A four-state model of the dipole moment μ_z of VC, bounded by hand

VC has a bond of 1.58 Å, with z pointing from V to C. Take the Coulomb Hamiltonian Ĥ of 7 electrons (22 more are frozen) in 8 orbitals: 8σ² 3π⁴ 1δ¹ of Hartree–Fock (ROHF) in def2-TZVP, and the lowest 4 of the 5 virtual combinations closest to the MINAO space. A is the dipole moment μ_z, Σqz over all charges q, about the centre of nuclear charge (in D).

Keep only the ROHF determinant Φ and the normalized parts 3π² → 4π² of ĤΦ, 3π → 4π of AΦ and 8σ 3π → 9σ 4π of ĤΦ. In that order, rounding defines a finite model. With rows separated by semicolons, the energy above Φ's, in 0.01 Eh, is
H = [0, 27, 0, 6; 27, 103, 21, 7; 0, 21, 58, 1; 6, 7, 1, 63],
and A = −7.659 + 0.1B, with
B = [0, 0, 67, 0; 0, 53, 82, 0; 67, 82, 26, 7; 0, 0, 7, 61].
Enclose ⟨B⟩ in the lowest eigenvector ψ of H, whose eigenvalue is E₀. Bounds are rounded outwards.

The bounds on s² and 2sΔ, and the second proof's energy U, are rounded up before they are used. Widths and the percentage come from the printed numbers.

Without its first row and column, H has Gershgorin discs that start at 103 − 21 − 7 = 75, 58 − 21 − 1 = 36 and 63 − 7 − 1 = 55. By interlacing, its second eigenvalue is at least β = 36. The discs of B give −130 ≤ B ≤ 182. A trial vector with mean energy U and variance σ² is within an angle of ψ whose sine s obeys s² ≤ σ²/(σ² + (β − U)²). If B has mean b and variance Δ² in it, splitting ψ along and across it gives b − 2sΔ − s²(b + 130) ≤ ⟨B⟩ ≤ b + 2sΔ + s²(182 − b).

Φ itself has U = b = 0, σ² = 27² + 6² = 765 and Δ² = 67² = 4489. So s² ≤ 765/(765 + 36²) ≈ 0.372, 2sΔ ≤ 81.8, and ⟨B⟩ lies in [−131, 150].

First-order perturbation theory gives (1, −27/103, 0/58, −6/63), and 20 times that rounds to v = (20, −5, 0, −2). Then v·v = 429, Hv = (−147, 11, −107, −41) and Bv = (0, −265, 916, −122), so U = −2913/429 ≈ −6.7902, σ² = 34860/429 − U² ≈ 35.152, b = 1569/429 ≈ 3.657 and Δ² = 924165/429 − b² ≈ 2141. So s² ≤ 35.152/(35.152 + 42.79²) ≈ 0.0189, 2sΔ ≤ 12.8, and ⟨B⟩ lies in [−12, 20].

Correcting each entry but the first by its residual over H_ii − U gives (20, −5 + 23/109.8, 107/64.8, −2 + 54.6/69.8), and 5 times that rounds to v = (100, −24, 8, −6). Then v·v = 10676, Hv = (−684, 354, −46, 62) and Bv = (536, −616, 4898, −310), so U = −77636/10676 ≈ −7.27201, σ² = 599132/10676 − U² ≈ 3.2374, b = 109428/10676 ≈ 10.250 and Δ² = 24753256/10676 − b² ≈ 2214. So s² ≤ 3.2374/(3.2374 + 43.272²) ≈ 0.00173, 2sΔ ≤ 3.92, and ⟨B⟩ lies in [6.0, 14.5].

A second proof needs no gap. If H + λB − L is positive, its mean in ψ gives λ⟨B⟩ ≥ L − E₀ ≥ L − U, with U = −7.272 from the last v. Each L is just under the lowest eigenvalue of H + λB, found numerically, at the best of 12 round λ of each sign. For λ = 0.02 and L = −7.101 that matrix is [7.101, 27, 1.34, 6; 27, 111.161, 22.64, 7; 1.34, 22.64, 65.621, 1.14; 6, 7, 1.14, 71.321]. Eliminating from the last row up, exactly but shown rounded, leaves [6.5962, 26.4111, 1.2441; 26.4111, 110.474, 22.5281; 1.2441, 22.5281, 65.6028], then [6.5726, 25.9839; 25.9839, 102.7378], and finally 6.5726 − 25.9839²/102.7378 ≈ 0.0009. All pivots are positive, so ⟨B⟩ ≥ (−7.101 + 7.272)/0.02 = 8.55.

For λ = −0.02 and L = −7.528 that matrix is [7.528, 27, −1.34, 6; 27, 109.468, 19.36, 7; −1.34, 19.36, 65.008, 0.86; 6, 7, 0.86, 69.308]. Eliminating from the last row up, exactly but shown rounded, leaves [7.0086, 26.394, −1.4145; 26.394, 108.761, 19.2731; −1.4145, 19.2731, 64.9973], then [6.9778, 26.8134; 26.8134, 103.0461], and finally 6.9778 − 26.8134²/103.0461 ≈ 0.0007. All pivots are positive, so ⟨B⟩ ≤ (−7.528 + 7.272)/(−0.02) = 12.8.

The second proof's interval is 2.0 times narrower than the first proof's best. Together they put ⟨B⟩ in [8.55, 12.8], and this model's ⟨A⟩ in [−6.804, −6.379] D. Diagonalization (uncertified) gives E₀ = −7.300, a second eigenvalue of 50.9 against β = 36, and ⟨B⟩ = 10.688, of whose size the width is 40%. With all ²A₁ states of these orbitals, ⟨A⟩ would be −6.68; the bounds cover neither the truncation nor the rounding.